Relaxation rate of a birth–death process with pairwise autocatalysis

A count n = 0, 1, 2, … rises by one at rate b(n) = 8 + n + 0.25n(n − 1) (inflow + division + pairwise autocatalysis) and falls by one at rate d(n) = 2n + 0.5n(n − 1) (decay + pairwise competition). Bound the generator's gap Δ, with no cut-off on n.

Bounds are rounded outwards (lower ones down, upper ones up), and the constant B in Hardy's inequality is rounded up. Percentages come from the printed bounds.

For any observable f, the differences f(n+1) − f(n) decay under a tridiagonal matrix whose row n is −d(n), a(n) = b(n) + d(n+1), −b(n+1). Constants drop out, so its lowest level is Δ. A positive trial vector with successive ratios v(n) gives Chen's Barta-type bound Δ ≥ inf κ(n), κ = a(n) − d(n)/v(n−1) − b(n+1)v(n).
With v = 1, κ = 0.5n + 1, and runs 1, 1.5, 2, 2.5, 3, 3.5, …. Its least value is at n = 0, so Δ ≥ 1.

From π(n+1)/π(n) = b(n)/d(n+1), the equilibrium π runs 0.023, 0.094, 0.169, 0.197, 0.176, 0.132, 0.088, 0.054, 0.031, 0.017, 0.0094, 0.0049, 0.0025, …, with median 4. Hardy's inequality gives Δ ≥ 1/(4B), where B is the largest product of a tail's probability and the resistance Σ1/(πb) between it and the median. From the unrounded π, the largest on each side are 0.286 × 0.971 for n ≤ 2 and 0.210 × 0.801 for n ≥ 6. So Δ ≥ 1/(4 × 0.278) ≥ 0.899.

To force κ ≥ x, take p(n) = b(n+1)v(n) from the pivots p(n) = a(n) − x − b(n)d(n)/p(n−1):
n | b | d | a | p at x = 2.98, rounded down | at 2.99, up
0 | 8 | 0 | 10 | 7.02 | 7.01
1 | 9 | 2 | 14 | 8.4558 | 8.4423
2 | 10.5 | 5 | 19.5 | 10.311 | 10.292
3 | 12.5 | 9 | 26.5 | 12.609 | 12.58
4 | 15 | 14 | 35 | 15.365 | 15.317
5 | 18 | 20 | 45 | 18.59 | 18.507
6 | 21.5 | 27 | 56.5 | 22.293 | 22.144
7 | 25.5 | 35 | 69.5 | 26.485 | 26.206
8 | 30 | 44 | 84 | 31.18 | 30.64
9 | 35 | 54 | 100 | 36.404 | 35.326
10 | 40.5 | 65 | 117.5 | 42.206 | 39.99
11 | 46.5 | 77 | 136.5 | 48.686 | 43.976
12 | 53 | 90 | 157 | 56.045 | 45.542
13 | 60 | 104 | 179 | 64.68 | 38.994
14 | 67.5 | 119 | 202.5 | 75.331 | −6.4832
15 | 75.5 | 135 | 227.5 | 89.217 | –
16 | 84 | 152 | 254 | – | –
As p(15) ≥ b(16), continue with v = 1. Then κ(16 + j) − 2.98 ≥ 0.5j + 6.02 ≥ 0, so Δ ≥ 2.98. The pivot −6.4832 shows that a finite block has a level at or below 2.99, so Δ ≤ 2.99.

The same two tests, with x optimized:
pivots kept | tail v | Δ ≥ | Δ ≤ | width over the best upper bound | seconds
3 | 1 | 1.77 | 5.84 | 136% | 0.03
7 | 1 | 2.72 | 3.53 | 27% | 0.03
10 | 1 | 2.935 | 3.12 | 6.2% | 0.03
14 | 1 | 2.9785 | 2.996 | 0.59% | 0.03
17 | 1 | 2.98141 | 2.9840 | 0.087% | 0.03
21 | 1 | 2.98179 | 2.98197 | 0.0060% | 0.03
24 | 1 | 2.98181 | 2.98185 | 0.0013% | 0.03

So 2.98181 ≤ Δ ≤ 2.98185, a width of 0.0013% of the upper bound. Hardy reaches 30% of that bound, and v = 1 reaches 34%. The test function n has ⟨b⟩/Var n ≈ 16.0/4.99, about 1.08 times that bound (uncertified).